Enclosing the natural occupation numbers of 9H-purine

9H-Purine, C₅H₄N₄, has the SMILES c1ncc2nc[nH]c2n1, whose order numbers its heavy atoms. It is held planar, with these (y, z) in Å: C1 (0.58, −2.10), N2 (−0.76, −2.17), C3 (−1.45, −1.03), C4 (−0.78, 0.20), N5 (−1.19, 1.52), C6 (−0.07, 2.20), N7 (1.07, 1.42), C8 (0.64, 0.11), N9 (1.36, −1.01). Hydrogens lie on the outer bisectors, with C–H = 1.09 Å and N–H = 1.01 Å. Ĥ is the Coulomb Hamiltonian of 8 of its 10 valence π electrons (54 electrons in all are frozen) in 8 orbitals: π₂² π₃² π₄² π₅² of Hartree–Fock (RHF) in cc-pVDZ, and the 4 virtual π combinations closest to the STO-3G space. Its rounded integrals define a finite-basis problem, not the continuum one. Energies are in mEh, with totals counted from E(RHF) = −409.502 Eh. The Fock levels are π₂ −539 (24% on N2), π₃ −465 (26% on N5), π₄ −384, π₅ −329 (23% on C4), π₆ 171 (33% on C3), π₇ 222 (30% on C8), π₈ 290 (33% on C6) and π₉ 438 (23% on C4). Percentages are uncertified weights of orbitals on atoms and, below, of vectors in excitations i → a of the RHF determinant (only the largest are listed).

ψ is the lowest of 1764 ¹A′ states (in Cs), and n₁ ≥ … ≥ n₈ are the eigenvalues of its spin-summed one-electron density matrix. Given sharp floors L under its energy and β under the next level, bound them from the energies E and occupations of trial states φ: configuration interaction truncated by excitation rank. Bounds are rounded outwards. Widths are taken from the printed bounds; other table entries, intermediate steps and diagnostics use unrounded values.

As an exception, sums of occupations come from their rounded bounds. The margin (±) from Weyl's inequality is rounded up.

The second ¹A′ level (27% π₅ → π₆), rounded down, is β = 173. A verified Cholesky factorization of Ĥ − β plus a rank-one term proves that only ψ lies below it (this step needs the whole matrix, and is not timed below). A converged Temple bound gives L ≈ −76.530494. By Eckart, the angle between φ and ψ has sin²θ ≤ (E − L)/(β − L). Half of any orbital's occupation is a probability, sin²α, and no measurement separates two states by more than their angle, so α moves by at most θ. By min–max this holds for each n_k.

CISD lies 5.4163 above L, so θ ≤ arcsin √(5.4163/249.530) ≈ 0.1479. Its n₅ = 0.0567 has α = 0.1693, so ψ's lies between 2 sin²(0.1693 − θ) and 2 sin²(0.1693 + θ), in [0.0009, 0.1945]. Its n₄ = 1.9408 has α = 1.3979, so ψ's lies between 2 sin²(1.3979 − θ) and 2 sin²(1.3979 + θ), in [1.801, 1.999]. Weyl's inequality with the trace distance gives only n₅ = 0.0567 ± 0.295, which does not even prove it positive. The last column divides by the uncertified true n₅ = 0.0710.
φ | dimension | ms to find φ | E − L | θ ≤ | true θ (uncertified) | n₄ of φ | of ψ | n₅ of φ | of ψ | width/n₅
RHF | 1 | <0.1 | 76.5 | 0.587 | 0.31 | 2 | [1.386, 2] | 0 | [0, 0.614] | 8.6
CISD | 153 | 1 | 5.42 | 0.148 | 0.067 | 1.9408 | [1.801, 1.999] | 0.0567 | [0.0009, 0.1945] | 2.7
CISDT | 569 | 16 | 4.03 | 0.128 | 0.055 | 1.9370 | [1.818, 1.995] | 0.0606 | [0.004, 0.178] | 2.5
CISDTQ | 1195 | 150 | 0.126 | 0.0225 | 0.0077 | 1.9268 | [1.909, 1.943] | 0.0705 | [0.054, 0.088] | 0.48
CISDTQ5 | 1611 | 350 | 0.0682 | 0.0166 | 0.0054 | 1.9266 | [1.913, 1.939] | 0.0707 | [0.059, 0.084] | 0.35
CISDTQ56 | 1747 | 440 | 0.000463 | 0.00137 | 0.00037 | 1.9263 | [1.9252, 1.9274] | 0.0710 | [0.0699, 0.0721] | 0.031

With CISDTQ56's θ ≤ 0.00137:
occupation | φ's natural orbital | in φ | α | in ψ
n₁ | 53% π₂ | 1.9791 | 1.4685 | [1.9785, 1.9797]
n₂ | 59% π₃ | 1.9616 | 1.4319 | [1.9608, 1.9624]
n₃ | 59% π₄ | 1.9398 | 1.3964 | [1.9388, 1.9408]
n₄ | 76% π₅ | 1.9263 | 1.3776 | [1.9252, 1.9274]
n₅ | 98% π₆ | 0.0710 | 0.1895 | [0.0699, 0.0721]
n₆ | 91% π₇ | 0.0609 | 0.1754 | [0.0599, 0.0619]
n₇ | 92% π₈ | 0.0400 | 0.1419 | [0.0392, 0.0408]
n₈ | 96% π₉ | 0.0213 | 0.1034 | [0.0207, 0.0219]

The weak occupations, from n₅ on, add up to [0.1897, 0.1967], while 8 less the others gives [0.1897, 0.1967]. Between 0.02 and 1.98, a common rule for choosing active orbitals, lie n₁ to n₈, and provably no others. Lowering L by 0.1 would widen n₅ to [0.056, 0.087], by 1 to [0.031, 0.126] and by 10 to [0, 0.286].